Casimir bounds for Cu₁₂ as a Möbius ladder with 6 rungs

All 12 sites are Cu²⁺ (s = 1/2). H = Σ J Sᵢ·Sⱼ over 18 bonds (model values, cm⁻¹):
J = 100 on 1–2, 1–12, 2–3, 3–4, 4–5, 5–6, 6–7, 7–8, 8–9, 9–10, 10–11, 11–12
J = 20 on 1–7, 2–8, 3–9, 4–10, 5–11, 6–12
Bound E₀, the lowest of its 4096 energies, by splitting H into solvable pieces.

Bounds are rounded outwards (lower ones down, upper ones up). Gaps, the slack and its shares come from the printed numbers.

If H is a sum of pieces, E₀ is at least the sum of their lowest eigenvalues. S(A) sums the spins on the sites A, so S(A)² = Σ s(s+1) + 2Σ Sᵢ·Sⱼ. Two such spins of sizes a and b, coupled to c (written a ⊗ b → c), have S(A)·S(B) = [c(c+1) − a(a+1) − b(b+1)]/2. Images are under the 24 symmetries generated by (2 12)(3 11)(4 10)(5 9)(6 8) and (1 2 3 4 5 6 7 8 9 10 11 12).

Minimizing each bond, E₀ ≥ −12×100×(1/2)×(1/2 + 1) − 6×20×(1/2)×(1/2 + 1) = −990. That would need S₁·S(2,7,12) = −3×0.75 = −2.25, below its minimum −1.25.

A star is a site with some of its neighbours. A linear program shares the couplings among stars:
  10 S₁·S(2,7,12) ≥ −10×(1/2)×(3/2 + 1) = −12.5 [12 images]
  40 S₁·S(2,12) ≥ −40×(1/2)×(1 + 1) = −40 [12 images]
Pairs in several pieces get their full J: 2×40 + 2×10 = 100 on 1–2; 2×10 = 20 on 1–7 (and pairs equivalent by symmetry). So E₀ ≥ −12×12.5 − 12×40 = −630. Bicliques such as S(1,6)·S(7,12) gain nothing.

Any state's mean energy bounds E₀ from above. A collinear state with 2, 4, 6, 8, 10, 12 down frustrates 1–7, 2–8, 3–9, 4–10, 5–11, 6–12 and gives −12×25 + 6×5 = −270. In a coupled state Sᵢ acts as gᵢS(A) (projection theorem), with g = 1 at first. Joining A to B adds the energy K times the product S(A)·S(B), where K = Σ J gᵢgⱼ over the bonds between them:
  Align S(2,12) to 1: g = 1/2.
  Align S(9,11) to 1: g = 1/2.
  S(9,11) with S₁₀, 1 ⊗ 1/2 → 1/2: product (0.75 − 2 − 0.75)/2 = −1, K = 2×100×(1/2) = 100, energy −100; g scales by (2 − 1)/0.75 = 4/3 and −1/3.
  S₇ with S(9,10,11), 1/2 ⊗ 1/2 → 1: product (2 − 0.75 − 0.75)/2 = 0.25, K = 0, energy 0; g scales by 1/2 and 1/2.
  S(7,9,10,11) with S₈, 1 ⊗ 1/2 → 1/2: product (0.75 − 2 − 0.75)/2 = −1, K = 100×(1/2) + 100×(1/3) = 250/3, energy −250/3; g scales by (2 − 1)/0.75 = 4/3 and −1/3.
  S₅ with S(7…11), 1/2 ⊗ 1/2 → 1: product (2 − 0.75 − 0.75)/2 = 0.25, K = 20×(4/9) = 80/9, energy 20/9; g scales by 1/2 and 1/2.
  S(5,7…11) with S₆, 1 ⊗ 1/2 → 1/2: product (0.75 − 2 − 0.75)/2 = −1, K = 100×(1/2) + 100×(1/3) = 250/3, energy −250/3; g scales by (2 − 1)/0.75 = 4/3 and −1/3.
  S₃ with S(5…11), 1/2 ⊗ 1/2 → 1: product (2 − 0.75 − 0.75)/2 = 0.25, K = 20×(8/27) = 160/27, energy 40/27; g scales by 1/2 and 1/2.
  S₁ with S(2,12), 1/2 ⊗ 1 → 1/2: product (0.75 − 0.75 − 2)/2 = −1, K = 2×100×(1/2) = 100, energy −100; g scales by (0.75 − 1)/0.75 = −1/3 and 4/3.
  S(1,2,12) with S₄, 1/2 ⊗ 1/2 → 1: product (2 − 0.75 − 0.75)/2 = 0.25, K = 0, energy 0; g scales by 1/2 and 1/2.
  S(1,2,4,12) with S(3,5…11), 1 ⊗ 1 → 0: product (0 − 2 − 2)/2 = −2, K = 20×(−1/6)×(2/9) + 2×100×(1/3)×(1/2) + 20×(−1/9)×(1/3) + 100×(1/2)×(1/2) + 20×(−2/27)×(1/2) + 20×(−1/6)×(1/3) + 100×(4/27)×(1/3) = 4855/81, energy −9710/81.
So E₀ ≤ −2×100 − 2×250/3 + 20/9 + 40/27 − 9710/81 = −39110/81, with S = 0.

method | certified E₀ | relative gap to −528.19
18 bonds | ≥ −990.00 | 87%
+ 48 stars | ≥ −630.00 | 19%
+ 6 bicliques | ≥ −630.00 | 19%
+ mixtures of S(A)², S(B)², S(A)·S(B) on pairs, ≤ 6 connected sites, stars or bicliques (<0.1 s) | ≥ −630.00 | 19%
SDP, ⟨O†O⟩ ≥ 0 for O linear in the spins (6 moments, <0.1 s) | ≥ −869.43 | 65%
SDP, O quadratic (90 moments, 0.2 s) | ≥ −532.22 | 0.76%
collinear | ≤ −270.00 | 49%
coupled | ≤ −482.83 | 8.6%
diagonalization (blocks ≤ 297, <0.1 s) | −528.20 to −528.19 | 0

Uncertified ⟨Sᵢ·Sⱼ⟩, averaged over images, in the ground state (coupled state in brackets): −0.447 (−0.411) on 1–2, 0.067 (0.086) on 1–7. The last split's slack, −528.19 + 630 = 101.81, divides among its pieces by how far their means in that state (from unrounded correlations) exceed their minima:
piece | mean | minimum | share with images
40 S₁·S(2,12) | −35.75 | −40 | 50%
10 S₁·S(2,7,12) | −8.27 | −12.5 | 50%

Diagonalization finds S = 0 for the ground state. It puts other total spins, led by 1, above −498.71, so at least 29.48 cm⁻¹ higher.